Freezing one spin at a time: a lower bound for the dianion of [14]annulene in the Hubbard model

The neutral parent is C₁₄H₁₄, with the SMILES C1=CC=CC=CC=CC=CC=CC=C1. Its 14 carbons, numbered in that order, have one π orbital each, and the 14 bonds are 1–2–…–14 and 1–14. The Hamiltonian is H = −t Σ hᵢⱼ + U Σ nᵢ↑nᵢ↓, where hᵢⱼ = Σσ (c†ᵢσ cⱼσ + h.c.) hops along a bond. Here t = 1 and U = 1, so energies are in units of t.

We bound E₀, the lowest energy of this finite lattice model with 16 π electrons, from below using only 14×14 matrices.

Bounds are rounded outwards (lower ones down, upper ones up), unless marked “about”. Percentages come from the printed numbers.

The Hückel levels are ±2, ±1.802 (twice), ±1.247 (twice) and ±0.445 (twice), so 16 free electrons leave an open shell, with two in the two orbitals at 0.445. Minimizing the one-body part and the interaction separately gives about −15.09. From above, the best determinant found, with Sᶻ = 1, gives −12.585 and a matrix-product state of bond dimension 200 gives E₀ ≤ −12.789, a correlation energy of 0.204.

Every multiplet has a state with eight electrons of each spin. Write H = H↑ + H↓, where H↑ has the up spins' one-body terms and half of the interaction. The down electrons don't move in H↑ (a Falicov–Kimball model), so its minimum is found by freezing them on eight atoms, raising those by 0.5, and filling the lowest eight levels. H↓ has the same minimum. There are 3,003 patterns, in 126 symmetry classes, and all were bounded in interval arithmetic in 0.01 s. These are the lowest eight and the highest two. A bond is cut if just one of its ends holds a frozen electron.

frozen on | equivalent patterns | bonds cut | moving electrons there | energy ≥
{1, 2, 4, 6, 8, 9, 11, 13} | 7 | 12 | 3.84 | −6.5228
{1, 3, 5, 6, 7, 8, 10, 12} | 14 | 10 | 3.85 | −6.5124
{1, 2, 4, 6, 7, 9, 11, 13} | 14 | 12 | 3.85 | −6.5114
{1, 3, 4, 5, 6, 8, 10, 12} | 28 | 10 | 3.87 | −6.5008
{1, 2, 3, 5, 7, 8, 10, 12} | 28 | 10 | 3.87 | −6.4997
{1, 3, 4, 5, 7, 8, 10, 12} | 28 | 10 | 3.87 | −6.4982
{1, 2, 3, 5, 6, 8, 10, 12} | 28 | 10 | 3.89 | −6.4909
{1, 2, 3, 5, 7, 9, 10, 12} | 28 | 10 | 3.89 | −6.4865
{1, 2, 3, 4, 7, 8, 11, 12} | 14 | 6 | 4.20 | −6.3551
{1, 2, 3, 4, 5, 9, 10, 11} | 14 | 4 | 4.23 | −6.3472

With {1, 2, 4, 6, 8, 9, 11, 13} frozen, the filled levels are −1.735, −1.573, −1.500, −1.042, −0.931, −0.343, 0 and 0.600, and the next is 0.893. No pattern cuts more than its 12 bonds. Before rounding, the filled levels add up to the table's first energy, so E₀ ≥ 2×(−6.5228) = −13.0456. That closes 89% of the distance from −15.09 to the upper bound and leaves 126% of the correlation energy. A term Σ wᵢ(nᵢ↑ − nᵢ↓) can be moved from one half to the other, but all atoms are equivalent and the bound is concave in w, so that gains nothing. For other U and electron numbers N the same steps give:

U | N | a lowest pattern at w = 0 | bonds cut | E₀ ≥ | E₀ ≤ (determinant)
−4 | 16 | {1, 2, 4, 6, 8, 9, 11, 13} | 12 | −40.669 | −37.810
0.5 | 16 | {1, 2, 4, 6, 8, 9, 11, 13} | 12 | −15.015 | −14.835
2 | 16 | {1, 2, 4, 6, 8, 9, 11, 13} | 12 | −9.390 | −8.109
4 | 16 | {1, 3, 4, 5, 6, 7, 9, 12} | 8 | −3.026 | −0.214
8 | 16 | {1, 2, 3, 5, 6, 7, 9, 12} | 8 | 7.170 | 10.644
16 | 16 | {1, 2, 3, 4, 5, 6, 9, 12} | 6 | 24.541 | 27.731
1 | 14 | {1, 3, 5, 7, 9, 11, 13} | 14 | −14.937 | −14.475
1 | 18 | {1, 2, 4, 5, 7, 8, 10, 11, 13} | 10 | −10.658 | −10.409